Bounds on the strength of the ¹A′ → ¹A″ line of nitroxyl

Nitroxyl, HNO, lies in the yz plane, with z pointing from N to O and H on the +y side. It has N–H = 1.07 Å, N–O = 1.20 Å and ∠HNO = 109°. Ĥ is the Coulomb Hamiltonian of 12 electrons (4 more are frozen) in 9 orbitals: 3a′² 4a′² 5a′² 6a′² 1a″² 7a′² of Hartree–Fock (RHF) in cc-pVDZ, and the 3 virtual combinations closest to the STO-3G space. Its rounded integrals define a finite-basis problem, not the continuum one. Energies are in mEh, with totals counted from E(RHF) = −129.799 Eh. The Fock levels are 3a′ −1532 (59% on O), 4a′ −982 (48% on N), 5a′ −738 (54% on O), 6a′ −659 (54% on O), 1a″ −591 (57% on O), 7a′ −417 (49% on O), 2a″ 162 (57% on N), 8a′ 499 (57% on H) and 9a′ 759 (54% on N). Percentages are uncertified weights of orbitals on atoms and, below, of vectors in excitations i → a of the RHF determinant (only the largest are listed). The active orbitals are then relaxed to minimize the mean energy of the two states below (CASSCF), and keep their names.

ψ₀ is the lowest of 1316 ¹A′ states and ψ₁ the lowest of 1204 ¹A″ states (in Cs), ω above it. Bound T = |⟨ψ₁|Σx|ψ₀⟩|, with the sum over electrons, in bohr, and this component's oscillator strength f = ⅔ωT² (ω in Eh), given sharp floors under the next level of each symmetry. The trial pairs φ₀, φ₁ start from the determinant with RHF's occupations and its best combination of single excitations (rank 0/1), and are improved by the Ritz method in their Krylov spaces. Bounds are rounded outwards. Widths are taken from the printed bounds; other table entries, intermediate steps and diagnostics use unrounded values.

As an exception, the bounds on f come from the printed ones on T and ω. The sines s₀ and s₁ and the margin e are rounded up, and the percentage after “at least” down.

ψ₁ is 89% 7a′ → 2a″. The second levels, rounded down and proved by untimed Cholesky factorizations, are β = 64 for ¹A′ (89% 7a′² → 2a″²) and 134 for ¹A″ (56% 6a′ → 2a″). Filling the highest eigenvalues of x in these orbitals, 0.74, 0.65, 0, 0, 0 and 0, with 12 electrons gives ‖Σx‖ ≤ 2.8.

A trial state with mean energy E and spread σ is within an angle tan θ ≤ σ/(β − E) of its target; call the resulting sines s₀ and s₁. Let t = |⟨φ₁|Σx|φ₀⟩|, and let Δ_j = √(‖Σx φ_j‖² − t²) be the size of whatever else the operator makes of φ_j. Splitting each ψ along and across its φ, Cauchy–Schwarz puts T within e = s₁Δ₀ + s₀Δ₁ + s₀s₁‖Σx‖ of t cos θ₀ cos θ₁.

At Krylov 12, tan θ₀ ≤ 6.501/(64 + 129.305) and tan θ₁ ≤ 9.300/(134 + 52.940), so s₀ = 0.0337 and s₁ = 0.0497. There t = 0.1208, Δ₀ = 0.900 (82% 4a′ → 2a″ and 5.2% 5a′ → 2a″) and Δ₁ = 0.712 (71% 4a′ 7a′ → 2a″² and 6.8% 7a′² → 2a″²). So e = 0.0497×0.900 + 0.0337×0.712 + 0.0337×0.0497×2.8 ≈ 0.074, and T lies between 0.9982×0.1208 − e and 0.1208 + e, in [0.04, 0.20]. Temple's corrections σ²/(β − E) are 0.219 and 0.463, which put ω in [75.90, 76.59] about E₁ − E₀ = 76.365.
trial pair | dimensions | ms | t | Δ₀ | Δ₁ | s₀ | s₁ | T | ω | f
rank 0/1 | 1/7 | 0.5 | 0.1433 | 0.940 | 0.718 | 0.994 | 0.993 | [0, 4.6] | [−3858, 4518] | ≤ 64
Krylov 2 | 2/2 | 6 | 0.1381 | 0.912 | 0.714 | 0.792 | 0.788 | [0, 3.2] | [−185, 357] | ≤ 2.5
Krylov 4 | 4/4 | 13 | 0.1326 | 0.894 | 0.709 | 0.421 | 0.420 | [0, 1.3] | [38, 118] | [0, 0.14]
Krylov 6 | 6/6 | 19 | 0.1285 | 0.894 | 0.709 | 0.199 | 0.217 | [0, 0.59] | [67, 85] | [0, 0.020]
Krylov 8 | 8/8 | 25 | 0.1261 | 0.897 | 0.710 | 0.0809 | 0.0873 | [0, 0.29] | [75.0, 77.8] | [0, 0.0044]
Krylov 12 | 12/12 | 36 | 0.1208 | 0.900 | 0.712 | 0.0337 | 0.0497 | [0.04, 0.20] | [75.90, 76.59] | [0, 0.0021]
Krylov 16 | 16/16 | 48 | 0.1163 | 0.899 | 0.712 | 0.0122 | 0.0131 | [0.095, 0.138] | [76.303, 76.364] | [0.00045, 0.00097]
Krylov 24 | 24/24 | 71 | 0.1151 | 0.900 | 0.712 | 0.000550 | 0.000450 | [0.1142, 0.1159] | [76.335, 76.336] | [0.000663, 0.000684]

At Krylov 24, 51% of e comes from the upper state's angle alone; the upper state is 187 below its β, and the lower one 193. T's interval, of first order in the errors, is 1.5% of its middle wide, while ω's, of second order, is 0.0013%. This space has no diffuse or outer correlating orbitals, so the real line can lie far from the model's. The starting pair gives f = 0.000926, at least 35% too high.

Varying ∠HNO, with new orbitals, Krylov 24 gives:
∠HNO | upper state | s₀ | s₁ | T | ω
90° | 89% 7a′ → 2a″ | 0.000397 | 0.000916 | [0.0909, 0.0932] | [72.421, 72.422]
109° | 89% 7a′ → 2a″ | 0.000550 | 0.000450 | [0.1142, 0.1159] | [76.335, 76.336]
120° | 90% 7a′ → 2a″ | 0.000765 | 0.000710 | [0.1220, 0.1245] | [69.930, 69.931]
140° | 91% 7a′ → 2a″ | 0.00111 | 0.000756 | [0.1171, 0.1201] | [45.932, 45.933]
160° | 92% 7a′ → 2a″ | 0.0222 | 0.000333 | [0.061, 0.094] | [15.881, 15.909]

So T is higher at 120° than at any other value shown. The energy ω is higher at 109° than at any other value shown.